Confining the equilibrium size of ³B₁ in two electrons on three charges 3/4 (isosceles triangle with apex angle 120°)

Two electrons move in the continuum around fixed point charges: X(1) and X(3) are each a distance R from X(2), at an angle of 120°. In atomic units Ĥ = h₁ + h₂ + 1/r₁₂ + C/R, with h = −∇²/2 − (3/4)/r_X(1) − (3/4)/r_X(2) − (3/4)/r_X(3). Here C/R is the centres' exact repulsion, so C is 2·(9/16)/1 + (9/16)/1.732 ≈ 1.450. The point group is C2v, with X(1) at (0, 0.87, −0.17)R, X(2) at (0, 0, 0.33)R and X(3) at (0, −0.87, −0.17)R. E(R) is the lowest level in ³B₁ (transforming like x). Where is its minimum, with the shape held fixed?

Bounds are rounded outwards (lower ones down, upper ones up), C is rounded down in the bound for small R, and each chord's constant term comes from its rounded slope. Gaps and the percentage come from the printed numbers, and the gaps are rounded up.

At each size, h is replaced by certified lower bounds on its levels, and 1/r₁₂ by the smaller (Q r₁₂ Q)⁻¹ on a set Q of orbital pairs. That is Bazley's lower bound on E, and it also gives a ρ below the next level. A normalized ψ of K correlated Gaussians gives the upper bound λ, with residual r = (Ĥ − λ)ψ. For a shift c that makes Ĥ + c positive, (Ĥ − E)(Ĥ − ρ)/(Ĥ + c) ≥ 0. This weighted form of Temple's inequality puts E within the gap μ(ρ + c)/(ρ − λ) of λ, for a certified μ ≥ ⟨r|(Ĥ + c)⁻¹|r⟩, rounded up far enough to cover the rounding of λ. An uncertified scan with a small basis locates the well and guides the choice of sizes. At R = 2.4, where ρ = −0.447 and c = 2.166:

K | λ | weighted gap
8 | −0.5072 | 0.00628·1.719/0.0602 ≤ 0.1794
16 | −0.5098 | 0.00127·1.719/0.0628 ≤ 0.0348
32 | −0.51036 | 0.000201·1.719/0.06336 ≤ 0.00546
64 | −0.51043 | 4.09×10⁻⁵·1.719/0.06343 ≤ 0.00111
128 | −0.510446 | 7.87×10⁻⁶·1.719/0.063446 ≤ 0.000214
256 | −0.5104486 | 2.16×10⁻⁶·1.719/0.0634486 ≤ 0.0000586

The well's lowest upper bound is U = −0.5104486, at R = 2.4. Other sizes, each with its own c, can do with fewer Gaussians where they lie well above that:

R | Bazley | ρ | K | λ | weighted gap | best lower bound L | seconds
1.1 | −0.3144 | −0.232 | 8 | −0.3092 | 0.00579·2.931/0.0772 ≤ 0.2199 | −0.3144 | 14
1.9 | −0.5004 | −0.427 | 64 | −0.49776 | 3.77×10⁻⁵·1.92/0.07076 ≤ 0.00103 | −0.49879 | 21
2.24 | −0.5118 | −0.444 | 256 | −0.5094640 | 2.40×10⁻⁶·1.759/0.0654640 ≤ 0.0000645 | −0.5095285 | 100
2.345 | −0.5130 | −0.447 | 256 | −0.5103435 | 2.19×10⁻⁶·1.725/0.0633435 ≤ 0.0000597 | −0.5104032 | 98
2.4 | −0.5126 | −0.447 | 256 | −0.5104486 | 2.16×10⁻⁶·1.719/0.0634486 ≤ 0.0000586 | −0.5105072 | 100
2.455 | −0.5124 | −0.448 | 256 | −0.5103433 | 1.98×10⁻⁶·1.692/0.0623433 ≤ 0.0000538 | −0.5103971 | 89
2.57 | −0.5120 | −0.450 | 256 | −0.5095404 | 1.84×10⁻⁶·1.656/0.0595404 ≤ 0.0000512 | −0.5095916 | 84
3.05 | −0.5027 | −0.448 | 128 | −0.500619 | 8.31×10⁻⁶·1.567/0.052619 ≤ 0.000248 | −0.500867 | 33
4 | −0.4753 | −0.447 | 8 | −0.4707 | 0.00570·1.461/0.0237 ≤ 0.3514 | −0.4753 | 11
5 | −0.4684 | −0.470 | 32 | −0.446 | no bound | −0.4684 | 8.1
11 | −0.3979 | −0.399 | 8 | −0.383 | no bound | −0.3979 | 11

Scaling lengths by R turns R²Ĥ into a kinetic energy plus R times a fixed potential, so R²E is concave and lies above its chords. Between sizes a and b, R²(E − U) is therefore at least its own chord less |U|(R − a)(b − R). Give each size with L > U the reach w = R√((L − U)/|U|), rounded down. By Cauchy–Schwarz, E stays above U between two sizes whose reaches add up to more than the step between them:

R | L − U | w | w + next w, against the step
1.1 | 0.1960486 | 0.681 | 0.968 > 0.8
1.9 | 0.0116586 | 0.287 | 0.3821 > 0.34
2.24 | 0.0009201 | 0.0951 | 0.1172 > 0.105
2.345 | 0.0000454 | 0.0221 | —
2.4 | −0.0000586 | no reach | —
2.455 | 0.0000515 | 0.0246 | 0.1296 > 0.115
2.57 | 0.0008570 | 0.105 | 0.522 > 0.48
3.05 | 0.0095816 | 0.417 | 1.457 > 0.95
4 | 0.0351486 | 1.04 | 2.47 > 1
5 | 0.0420486 | 1.43 | 6.59 > 6
11 | 0.1125486 | 5.16 | —

For small R, uniting the centres and dropping the electrons' repulsion (1s 2s, charge 9/4) gives E ≥ −3.1640625 + 1.4497/R, which is at least −0.27 up to R = 0.5. Its reach there is 0.343, and 1.024 > 0.6 joins it to R = 1.1. Over R ≤ 11, then, E is lowest between R = 2.345 and 2.455 (±2.3%), which proves a local minimum. The chords there, rounded down to R²E ≥ 2.8980902 − 2.4327549R and 2.9789525 − 2.4664475R, keep E above −0.510535 and −0.510529, so that minimum is in [−0.510535, −0.5104486]. Reaching R = 11 from there costs at least 0.1125486. The minimum is at least 0.051965 above separated centres with one 1s electron on a charge 3/4 and one 1s electron on another charge 3/4 (−9/32 − 9/32 = −0.5625). Bazley's bounds alone first exceed U at R = 1.9 and 3.05, going outwards.